Finite-size gap criteria for a 5-state chain with a matrix-product ground state

On an infinite chain with the states |0⟩, |1⟩, |2⟩, |3⟩, |4⟩, Ω has amplitudes ⋯A(s₁)A(s₂)⋯, where
A(0) = [[0,0,1], [1,0,0], [0,−2,0]]
A(1) = [[1,0,0], [0,2,0], [0,0,1]]
A(2) = [[0,1,0], [0,0,1], [−1,0,0]]
A(3) = [[0,1,0], [0,0,1], [1,0,0]]
A(4) = [[0,0,1], [1,0,0], [0,2,0]]
In H = Σhᵢ, each h projects 2 adjacent sites on the kernel of their density matrix in Ω. Bound the bulk gap Δ.

All bounds are rounded outwards (lower ones down, upper ones up). The percentage width comes from the printed bounds, as does the percentage after “at least”, which is rounded down.

The entries of A(s₁)A(s₂) give the 2-site states that occur in Ω:
(1,1): −|02⟩ + |03⟩ + |11⟩ + |20⟩ + |24⟩ + |30⟩ + |34⟩ − |42⟩ + |43⟩
(1,2): −2|00⟩ + 2|04⟩ + |12⟩ + |13⟩ + 2|21⟩ + 2|31⟩ − 2|40⟩ + 2|44⟩
(1,3): |01⟩ + |10⟩ + |14⟩ + |22⟩ + |23⟩ + |32⟩ + |33⟩ + |41⟩
(2,1): |01⟩ + 2|10⟩ + 2|14⟩ − |22⟩ + |23⟩ − |32⟩ + |33⟩ + |41⟩
(2,2): |02⟩ + |03⟩ + 4|11⟩ − 2|20⟩ + 2|24⟩ − 2|30⟩ + 2|34⟩ + |42⟩ + |43⟩
(2,3): |00⟩ + |04⟩ + 2|12⟩ + 2|13⟩ + |21⟩ + |31⟩ + |40⟩ + |44⟩
(3,1): −2|00⟩ − 2|04⟩ − |12⟩ + |13⟩ − |21⟩ + |31⟩ + 2|40⟩ + 2|44⟩
(3,2): −4|01⟩ − 2|10⟩ + 2|14⟩ − |22⟩ − |23⟩ + |32⟩ + |33⟩ + 4|41⟩
(3,3): −2|02⟩ − 2|03⟩ + |11⟩ − |20⟩ − |24⟩ + |30⟩ + |34⟩ + 2|42⟩ + 2|43⟩
They span 9 of 25 dimensions. Products of length 2 span all 3×3 matrices and 3 sites have exactly 9 zero-energy states. So on any longer stretch those differ only by their end indices, and Ω is the infinite chain's only one. The range of h is the orthogonal complement, spanned by these orthogonal vectors (squared norms in brackets):
φ₁ = |00⟩ − |04⟩ − |40⟩ + |44⟩ (4); φ₂ = |04⟩ − |21⟩ − |31⟩ + |44⟩ (4); φ₃ = |12⟩ − |13⟩ − |21⟩ + |31⟩ (4); φ₄ = |00⟩ + |04⟩ − 2|12⟩ + 2|13⟩ − 2|21⟩ + 2|31⟩ − |40⟩ − |44⟩ (20); φ₅ = 6|00⟩ + 5|04⟩ − 8|12⟩ − 8|13⟩ + 5|21⟩ + 5|31⟩ + 6|40⟩ + 5|44⟩ (300)
φ₆ = |01⟩ − |23⟩ − |33⟩ + |41⟩ (4); φ₇ = |22⟩ − |23⟩ − |32⟩ + |33⟩ (4); φ₈ = |10⟩ − |14⟩ − |22⟩ − |23⟩ + |32⟩ + |33⟩ (6); φ₉ = 3|01⟩ − 4|10⟩ + 4|14⟩ − 2|22⟩ − 2|23⟩ + 2|32⟩ + 2|33⟩ − 3|41⟩ (66); φ₁₀ = 3|01⟩ − 4|10⟩ − 4|14⟩ − 2|22⟩ + 3|23⟩ − 2|32⟩ + 3|33⟩ + 3|41⟩ (76)
φ₁₁ = |02⟩ − |03⟩ + |20⟩ + |34⟩ (4); φ₁₂ = |03⟩ − |11⟩ + |34⟩ + |42⟩ (4); φ₁₃ = |02⟩ + |03⟩ + |11⟩ − 2|24⟩ + |30⟩ (8); φ₁₄ = |02⟩ − |11⟩ − |20⟩ − |42⟩ + 2|43⟩ (8); φ₁₅ = 4|02⟩ − |03⟩ − 3|20⟩ + 6|24⟩ + 9|30⟩ − 2|34⟩ + 3|42⟩ − 2|43⟩ (160); φ₁₆ = 8|02⟩ + 7|03⟩ + 4|11⟩ + 25|20⟩ + 6|24⟩ − 7|30⟩ − 26|34⟩ + 23|42⟩ + 22|43⟩ (2528)

H² is H plus anticommutators, and only those of overlapping terms can be negative. Projectors obey {h₁,h₂} ≥ −c(h₁ + h₂), where c² is the largest eigenvalue x < 1 of h₁h₂. Its distinct blocks with such an x above 0:
On the 41 states connected to |000⟩ h₁ and h₂ have ranks 26 and 26; x = 0.818
On the 42 states connected to |001⟩ h₁ and h₂ have ranks 27 and 27; x = 0.857
On the 42 states connected to |002⟩ h₁ and h₂ have ranks 27 and 27; x = 0.850
So c ≤ 0.926: H² ≥ (1 − 2c)H has coefficient −0.852 and fails.

Finite-size criteria. Let εₘ be the least nonzero level of m consecutive terms. Here ε₃ ≥ 0.0667, so for weights wⱼ the translates of (Σwⱼhⱼ)² sum to at least ε₃(Σwⱼ)²H/3, by Cauchy–Schwarz. That sum counts the products of terms n apart with weight qₙ = Σwⱼwⱼ₊ₙ. Compared with q₁H², it lacks only products of commuting terms, which are ≥ 0, and h² = h bounds its excess.
Knabe's flat weights: w = (1, 1, 1), q = (3, 2, 1), so 2H² + H ≥ (3²/3)·0.0667H, which is empty unless ε₃ > 1/3.
Gosset and Mozgunov's j(m + 1 − j): w = (3, 4, 3), q = (34, 24, 9), so 24H² + 10H ≥ (10²/3)·0.0667H, which is empty unless ε₃ > 3/10.

The transfer map E(X) = ΣA(s)XA(s)ᵀ is [[1,2,2], [2,4,2], [2,8,1]] on X₁₁,X₂₂,X₃₃ and [[2,2,2], [0,2,0], [0,0,1]] on X₁₂,X₂₃,X₃₁ (likewise transposed). From (x + 1)²(x − 1)²(x − 2)⁴(x − 8) = 0 its top eigenvalue is λ = 8, with left eigenvector L = diag(2, 5, 2) and right R = diag(2, 3, 4). The next in modulus is 2, so the correlation length is 0.721.

Upper bound. Superpose, with phases zˣ = e^(ikx), the states in which site x has B in place of A, where B(0) = 2e₃₁, B(1) = −2e₂₁ − e₃₂, B(2) = −e₁₁, B(3) = −e₁₁ − e₃₃, B(4) = −3e₃₁ in matrix units eᵢⱼ. A term of H feels only the copies with B under it, and each φ with N ≠ 0 contributes:
φ | N = ⟨φ|BA + zAB⟩ | tr(N†LNR)/‖φ‖²
φ₂ | (2−2z)e₁₁ + 2ze₂₂ | 23 − 8 cos k
φ₃ | (−1+z)e₃₃ | 4 − 4 cos k
φ₄ | (8−2z)e₃₃ | 136/5 − (64/5) cos k
φ₅ | (−10−10z)e₁₁ + (32−10z)e₂₂ + 8ze₃₃ | 4543/75 − (88/3) cos k
φ₆ | (2−2z)e₁₂ + 2ze₂₃ | 32 − 12 cos k
φ₇ | −2e₃₁ | 4
φ₈ | ze₃₁ | 2/3
φ₉ | (15−4z)e₃₁ | 482/33 − (80/11) cos k
φ₁₀ | (−2−6z)e₁₂ + (16−6z)e₂₃ + 4ze₃₁ | 1536/19 − (924/19) cos k
φ₁₁ | (−2+z)e₁₃ − ze₂₁ − 2e₃₂ | 37/2 − 8 cos k
φ₁₂ | (−1−z)e₁₃ + (2−z)e₂₁ + (−1+z)e₃₂ | 39/2 − 9 cos k
φ₁₃ | (1−z)e₁₃ + (−2+2z)e₂₁ + (4−z)e₃₂ | 99/4 − 18 cos k
φ₁₄ | (1−2z)e₁₃ + 2e₂₁ + (1+z)e₃₂ | 23/2 − (5/2) cos k
φ₁₅ | (−10+3z)e₁₃ − 4ze₂₁ + 25e₃₂ | 2391/80 − 3 cos k
φ₁₆ | (2−29z)e₁₃ + (−8+20z)e₂₁ + (−75−4z)e₃₂ | 17.90 − (33/158) cos k
The sum 368.9 − 162.7 cos k, over λ²tr(LR) = 1728, is the energy per site: 0.1193 at k = 0. Copies 0,1,2,3 sites apart overlap by 19/36, 25/216, 91/864, 157/3456, and the Fourier sum of all overlaps is the squared norm per site, 359/324. So Δ ≤ 0.108. The single mode Σₓe^(ikx)(Oₓ − ⟨O⟩)Ω with O = |1⟩⟨4| and k = 0 gives 0.601. Optimizing B on 1, 2, 3 sites (36, 180, 900 parameters, 7 s) gives Δ ≤ 0.0687, 0.0619, 0.0614 at k = 0.

The lower bounds from each length follow, but no length makes a finite-size criterion positive. A semidefinite program also finds a γ for which H² − γH splits into positive m-term pieces and positive distant products, so Δ ≥ γ.
m | largest matrix | εₘ ≥ | unknowns in the program | γ | seconds
2 | 42 | 0.0743 | 51 | fails (≈ −0.42) | 0.07
3 | 209 | 0.0667 | 2301 | 0.0455 | 7

So 0.0455 ≤ Δ ≤ 0.0614, a width of 26% of the upper bound. The level ε₃ exceeds Δ by at least 8.6%.